A bulk donor with Weyl spin–orbit coupling, in a Zeeman field

In effective atomic units, H = ½p² + 0.4σ·p − ½σ_z − 1/r, with Pauli matrices σ. Enclose E, the lowest level with J_z = L_z + σ_z/2 = −1/2, in the 3D continuum.

Bounds are rounded outwards (lower ones down, upper ones up). Gaps and percentages come from the printed numbers.

Without the attraction, H₀ has the lowest band ½p² − √((0.4p_x)² + (0.4p_y)² + (0.4p_z − 0.5)²). At its minimum the spin lies along the field, and the energy is E₀ = −0.4²/2 − 0.5 = −0.58.

Absorbing the coupling into a matrix gauge field costs at most (0.16 + 0.16 + 0.16)/2, so the diamagnetic inequality gives E ≥ −0.5 − 0.24 − 0.5 = −1.24. Giving 0.355p² to the attraction puts its lowest level in this sector, n = 1, at −0.5/0.71. Then the band of H₀ − 0.355p² starts at −0.4²/0.58 − 0.5 = −45/58. Together, E ≥ −1.4801. From above, the trial function e^(−λr) with nℓ, m, spin = 1s, 0, ↓ has ⟨H⟩ = 0.5λ² − λ + 0.5, and λ = 1 gives E ≤ 0.

To prove E ≥ ε, show that H − ε has no negative eigenvalue. For a share t of the kinetic energy, write H − ε = [t(p² + λ²)/2 − 1/r] + W. The bracket is diagonal in the Sturmians, which are Coulomb functions with the common exponent λ and ⟨1/r⟩ = 1, here times i^ℓ. Its entries are tλn − 1, with n = radial nodes + ℓ + 1, so only the first few are negative. If W ≥ 0, then W ≥ WP(PWP)⁻¹PW for any projector P (Aronszajn), and with P on a few Sturmians that leaves a finite matrix. For one function φ, with w = ⟨s, Wφ⟩ on each Sturmian s, the determinant changes sign, so that one negative eigenvalue is lifted, if ⟨φ, Wφ⟩ + Σw²/(tλn − 1) < 0. Sturmians left out of a table have w = 0.

Take t = 0.55, λ = 1.1 and ε = −1.02. Then the band of H₀ − 0.275p² starts at −0.4²/0.9 − 0.5 = −61/90. That is at least ε + tλ²/2 = −0.68725, so W ≥ 0. For the single Sturmian φ with nℓ, m, spin = 1s, 0, ↓,
  Wφ = [0.495/r + 0.415 + 0.4σ·p − ½σ_z]φ.
The table has each operator's element between s and φ at λ = 1. By scaling, w is their sum with the weights 0.415/1.1 ≈ 0.37727, 0.4 and −0.5/1.1 ≈ −0.45455, plus 0.495 for s = φ.
s (nℓ, m, spin) | overlap | σ·p | σ_z | w | tλn − 1 | w²/(tλn − 1)
1s, 0, ↓ | 1 | 0 | −1 | 1.327 | −0.395 | −4.458
2s, 0, ↓ | −√2/2 | 0 | √2/2 | −0.5882 | 0.21 | 1.648
2p, 0, ↓ | 0 | −√2/2 | 0 | −0.2828 | 0.21 | 0.3808
2p, −1, ↑ | 0 | 1 | 0 | 0.4000 | 0.21 | 0.7619
The last column and ⟨φ, Wφ⟩ = 1.327 add up to −0.34 < 0. That lifts the bracket's only negative entry, so E ≥ −1.02.

Now P takes all Sturmians with n ≤ N. The upper bound is Rayleigh–Ritz's in the same shells, with its own λ, and both are checked in interval arithmetic.
N | functions | λ | t | lower | upper | gap/binding | seconds, given λ
1 | 1 | 1.1 | 0.55 | −1.02 | 0.00 | 6.0 | 0.009
2 | 4 | 0.9 | 0.46 | −0.835 | −0.682 | 0.90 | 0.009
3 | 9 | 0.9 | 0.37 | −0.777 | −0.737 | 0.23 | 0.009
5 | 25 | 0.8 | 0.38 | −0.75115 | −0.75030 | 0.0050 | 0.01
7 | 49 | 0.8 | 0.38 | −0.7506896 | −0.7506757 | 8.1e-5 | 0.01
10 | 100 | 0.8 | 0.38 | −0.750683056 | −0.750683034 | 1.3e-7 | 0.02
The binding energy obeys 0.170683034 ≤ E₀ − E ≤ 0.170683056, and relative gaps use its lower end. The earlier lower bounds fall short of the best upper one by 287% (diamagnetic inequality), 427% (shared kinetic energy) and 158% (one-function projection).

Perturbation theory from −1/2 adds 0.5 at first order, and −0.24 (ℓ = 1) at second order. Its total, −0.240, is above the best upper bound by 299% of the binding energy.

Keeping only the lowest angular momenta, at N = 7 and the same λ, with t searched afresh:
max ℓ | its weight in ψ at N = 10 (uncertified) | lower | upper
0 | 0.0647 | −0.97 | 0.00
1 | 0.6276 | −0.827 | −0.684
2 | 0.2516 | −0.773 | −0.739
3 | 0.0486 | −0.7539 | −0.7490
4 | 0.0066 | −0.75098 | −0.75048

The best Ritz function's moments (uncertified), with the first trial's in brackets, are ⟨1/r⟩ ≈ 0.390 (1.00), ⟨r⟩ ≈ 3.54 (1.50), ⟨σ·p⟩ ≈ −0.625 (0) and ⟨σ_z⟩ ≈ 0.861 (−1.00).

Varying the Zeeman field:
Zeeman field | E₀ | binding at least | at most
0 | −0.08 | 0.61718 | 0.61719
0.25 | −0.33 | 0.26941 | 0.26942
0.5 | −0.58 | 0.17068 | 0.17069
1 | −1.08 | 0.14335 | 0.14336
2 | −2.08 | 0.13349 | 0.13350

The sector's lowest level of H + gσ_z is concave in g, and its slope is the mean ⟨σ_z⟩. So the chords between lower bounds at ±g and E ≤ −0.750683034 enclose that mean.
g | lower at g | lower at −g | mean ≥ | ≤
0.1 | −0.670373038 | −0.840054973 | 0.803 | 0.894
0.01 | −0.742114467 | −0.759335817 | 0.8568 | 0.8653
0.002 | −0.748962372 | −0.752407107 | 0.8603 | 0.8621